Quantum Max Cut on a graph with 10 vertices and 16 edges

On 10 qubits, hᵢⱼ = (1 − SWAPᵢⱼ)/2 projects on a singlet. Bound the top eigenvalue λ of Σ hᵢⱼ over the 16 edges 1–2, 1–5, 2–3, 2–8, 3–4, 3–5, 4–5, 4–8, 5–6, 5–9, 6–7, 6–10, 7–8, 8–9, 8–10, 9–10.

Bounds are rounded outwards (lower ones down, upper ones up). Percentages come from the printed bounds, and the share of λ that the matching achieves is rounded down.

Any state's score bounds λ from below. A maximum cut, {1,3,6,8,9} | {2,4,5,7,10}, misses 4–5, 8–9, and scores 14/2 as a product state. Singlets on the matching 1–2, 3–4, 5–9, 6–10, 7–8 leave 1/4 on the other edges, and score 5 + 11/4 = 7.75.

From above, a star of d edges has Σh ≤ (d+1)/2, so the positive parts of 2⟨h⟩ − 1 form a fractional matching. Its dual, yᵢ + yⱼ ≥ 1 with y = 1/2 on every vertex, gives λ ≤ (16 + 5)/2 = 10.5.

Squares of Hermitian operators are nonnegative, and expand by h² = h and {hᵢⱼ, hᵢₖ} = (hᵢⱼ + hᵢₖ − hⱼₖ)/2. Images are under (1 7)(2 6)(3 10)(4 9)(5 8).
  (7 − 4(h₁,₂ + h₂,₃) − 2h₂,₈)² = 49 − 28(h₁,₂ + h₂,₃) − 16h₂,₈ − 8h₁,₃ − 4(h₁,₈ + h₃,₈), weight 9, 2 images
  (2 − (h₁,₅ + h₅,₆ + h₅,₉))² = 4 − 2(h₁,₅ + h₅,₆ + h₅,₉) − 0.5(h₁,₆ + h₁,₉ + h₆,₉), weight 6, 2 images
  (5 − 3(h₁,₅ + h₅,₉) − h₅,₆)² = 25 − 15(h₁,₅ + h₅,₉) − 6h₅,₆ − 1.5(h₁,₆ + h₆,₉) − 4.5h₁,₉, weight 16, 2 images
  (3 − 2(h₃,₄ + h₃,₅ + h₄,₅))² = 9 − 6(h₃,₄ + h₃,₅ + h₄,₅), weight 42, 2 images
The weighted sum is ≥ 0, with constant 2×9×49 + 2×6×4 + 2×16×25 + 2×42×9 = 2486. Dropping non-edges, each coefficient of −h should reach 252:
  1–2, 6–7: 9×28 = 252
  1–5, 7–8: 6×2 + 16×15 = 252
  2–3, 6–10: 9×28 = 252
  2–8, 5–6: 9×16 + 6×2 + 16×6 = 252
  3–4, 9–10: 42×6 = 252
  3–5, 8–10: 42×6 = 252
  4–5, 8–9: 42×6 = 252
  4–8, 5–9: 6×2 + 16×15 = 252
So λ ≤ 2486/252 < 9.8651.

Diagonalization certifies 9.17496 ≤ λ ≤ 9.17497. Measured from the lower end, the stars are 14% off and these squares 7.5%. At level k of a hierarchy, a semidefinite program finds the best sum of squares of degree-k polynomials in Paulis or swaps:
  Pauli level 1 (25 moments): λ ≤ 13.1759, 44% off
  swap level 1 (355 moments): λ ≤ 9.3051, 1.4% off
  Pauli level 2 (355 moments, 0.2 s): λ ≤ 9.2131, 0.42% off
  swap level 1 plus products of two edges (1342 moments, 2 s): λ ≤ 9.17497, <0.001% off

Uncertified ⟨h⟩ at swap level 1 (in brackets, the top eigenstate), for one edge of each symmetry class: 0.74 (0.73) on 1–2, 0.64 (0.61) on 1–5, 0.64 (0.62) on 2–3, 0.54 (0.57) on 2–8, 0.74 (0.75) on 3–4, 0.45 (0.45) on 3–5, 0.23 (0.16) on 4–5, 0.68 (0.69) on 4–8. The relaxation puts 4.017 on the 10 pairs within {1…5}, where a total spin ≥ 1/2 allows (5 − 1)(5 + 3)/8 = 4. That constraint with its symmetry images gives 9.3036, closing 1% of the gap.

Total spin 5 scores 0. For each lower total spin S, the top eigenvalue, and its bound from swap level 1 with ⟨hS²⟩ = S(S+1)⟨h⟩ imposed:
  S = 4, irrep [9,1], dimension 10 − 1 = 9: x/2 ≈ 3.273, where x⁴ − 16x³ + 90x² − 210x + 170 = 0; bound 3.316
  S = 3, irrep [8,2], dimension 45 − 10 = 35: 6.244; bound 6.307
  S = 2, irrep [7,3], dimension 120 − 45 = 75: 7.754; bound 7.981
  S = 1, irrep [6,4], dimension 210 − 120 = 90: 8.816; bound 9.003
  S = 0, irrep [5,5], dimension 252 − 210 = 42: 9.175; bound 9.278
Only S = 0 has a bound reaching λ.

By the printed squares alone, the matching achieves 7.75/9.8651 ≥ 78.5% of λ.